The 3dσ level of Li²⁺ beside an antiproton at R = 4 bohr

An electron in ℝ³ has H = −½Δ − 3/r_A + 1/r_B in atomic units, with A and B fixed 4 apart. In ξ = (r_A+r_B)/4 and η = (r_B−r_A)/4, 3dσ has axial angular momentum m = 0, no node in ξ and 2 nodes in η. We enclose the 3dσ eigenvalue E.

Bounds are rounded outwards (lower ones down, upper ones up). Gaps and percentages come from the printed numbers, unless stated otherwise.

At R = 0 the level is the 3d state of charge 2, at −2/9. At large R, 3dσ becomes A's n = 3 parabolic state with n₁ = 0, n₂ = 2, at −1/2.

With E = −(1/8)p², 2r_Ar_B(H−E) splits into
X = −∂(ξ²−1)∂ + p²(ξ²−1) − 8ξ on ξ > 1 and Y = −∂(1−η²)∂ + p²(1−η²) − 16η on |η| < 1.
Let α be X's lowest eigenvalue, and β Y's third. Both grow with p, and they cancel at the p of 3dσ. So any p and λ with α ≥ λ ≥ −β prove E ≥ −(1/8)p², and the reverse inequalities prove the reverse.

For a lower bound take p = 1.245 and λ = −9.2, and put ν = 8/2p = 800/249 and x = 2.49(ξ−1). Expand in Laguerre functions, f = e^(−x/2) Σ cₖLₖ(x). X is the diagonal 4.98(k+1/2) − ν(ν−1) − 8, plus D†D with D = x d/dx + x/2 − 551/249. D†D is a sum of squares that link neighbouring k. Dropping the squares that reach k ≥ 3 can only lower X + 9.2. It leaves a diagonal tail ≥ 11.5 and this form, exact in the proof and rounded here:
−3.420c₀² + 1.560c₁² + 6.540c₂² + (2.213c₀ + c₁)² + (1.213c₁ + 2c₂)².
Gaussian elimination, here and below on the exact form, gives the pivots 1.48 (c₀), 0.716 (c₁), 2.33 (c₂). Each negative one counts an eigenvalue under λ, and with no negative pivot, α ≥ −9.2.

On series Σ (2l+1)uₗPₗ(η) of Legendre polynomials, Y − 9.2 has the form Σ [(2l+1)(l²+l−25.2)uₗ² + 16(l+1)(uₗ−uₗ₊₁)² + 1.550025(l+1)(l+2)(uₗ−uₗ₊₂)²/(2l+3)]. Dropping the squares that reach l ≥ 8 leaves a tail ≥ 46.8 and this symmetric 8×8 band matrix:
l | diagonal | to l+1 | to l+2 | pivot
0 | −8.167 | −16 | −1.033 | −8.17
1 | −19.74 | −32 | −1.860 | 11.6
2 | −12.31 | −48 | −2.657 | −89.6
3 | 24.90 | −64 | −3.445 | 55.7
4 | 104.1 | −80 | −4.227 | 34.2
5 | 237.3 | −96 | −5.008 | 31.5
6 | 430.6 | −112 | – | 71.2
7 | 579.0 | – | – | 345
With 2 negative pivots, β ≥ 9.2 and E ≥ −(1/8)(1.245)² ≥ −0.1938.

For an upper bound keep every square, but set the coefficients with k ≥ 3 or l ≥ 8 to zero, which can only raise α and β. At p = 1.235, λ = −9.25 and ν = 800/247, X + 9.25 gives
−3.531c₀² + 1.409c₁² + 6.349c₂² + (2.239c₀ + c₁)² + (1.239c₁ + 2c₂)² + (0.2389c₂)²,
which is about −0.43 at (c₀, c₁, c₂) = (6, −4, 1), so α < −9.25. Y − 9.25 gives Σ [(2l+1)(l²+l−25.25)uₗ² + 16(l+1)(uₗ−uₗ₊₁)² + 1.525225(l+1)(l+2)(uₗ−uₗ₊₂)²/(2l+3)]:
l | diagonal | to l+1 | to l+2 | pivot
0 | −8.233 | −16 | −1.017 | −8.23
1 | −19.92 | −32 | −1.830 | 11.2
2 | −12.62 | −48 | −2.615 | −93.2
3 | 24.47 | −64 | −3.389 | 54.2
4 | 103.5 | −80 | −4.160 | 31.5
5 | 236.6 | −96 | −4.928 | 13.0
6 | 435.6 | −112 | – | −444
7 | 712.6 | – | – | 763
With 3 negative pivots, β < 9.25 and E < −0.1906.

Keeping N Laguerre and L Legendre terms, and tuning p, gives these bounds on E. The spreads are the distances between the two bounds on α, and on β, at the true p.
N | L | α spread | β spread | lower | upper | gap/(−E) | time
0 | 0 | – | – | −9.85 | none | – | 4 ms
2 | 4 | 0.5 | 8 | −0.702 | −0.131 | 297% | 8 ms
2 | 6 | 0.5 | 0.7 | −0.214 | −0.185 | 15% | 6 ms
3 | 8 | 0.0008 | 0.003 | −0.192258 | −0.192164 | 0.049% | 8 ms
4 | 10 | 1×10⁻⁵ | 2×10⁻⁶ | −0.19217889 | −0.19217856 | 0.00017% | 7 ms
5 | 12 | 5×10⁻⁷ | 3×10⁻¹⁰ | −0.192178700 | −0.192178687 | 6.8×10⁻⁶% | 7 ms
The first row, with no squares, solves 2p + 4/p − 16/p² = 18. With long cuts but one whole group of squares omitted, the bound is −1.98 without 16(1−η) (930% too low), −0.274 without D†D (43% too low) and −0.231 without p²(1−η²) (20% too low).

Uncertified, the eigenfunctions of X and Y for 3dσ have ⟨ξ⟩ = 2.145, ⟨ξ²⟩ = 5.317, ⟨η⟩ = 0.062 and ⟨η²⟩ = 0.303. So ⟨1/r_A⟩ = (1/2)(2.145 + 0.062)/(5.317 − 0.303) = 0.220, ⟨1/r_B⟩ = (1/2)(2.145 − 0.062)/(5.317 − 0.303) = 0.208. Their unrounded values give ⟨−½Δ⟩ = 0.260 and, by the virial theorem, dE/dR = −0.017.

Changing the number of ξ nodes from 0, cuts that reach a gap of 0.01% before rounding give:
level | ξ, η nodes | p | N | L | E
3dσ | 0, 2 | 1.2 | 4 | 9 | [−0.19219, −0.19217]
4dσ | 1, 2 | 0.95 | 5 | 9 | [−0.11376, −0.11375]
5dσ | 2, 2 | 0.77 | 7 | 9 | [−0.074611, −0.074610]
6dσ | 3, 2 | 0.65 | 12 | 8 | [−0.052560, −0.052555]
7dσ | 4, 2 | 0.56 | 20 | 8 | [−0.038975, −0.038972]
Written as −4/(2(n−δ)²), their midpoints have the quantum defects δ ≈ −0.226, −0.193, −0.177, −0.169 and −0.164.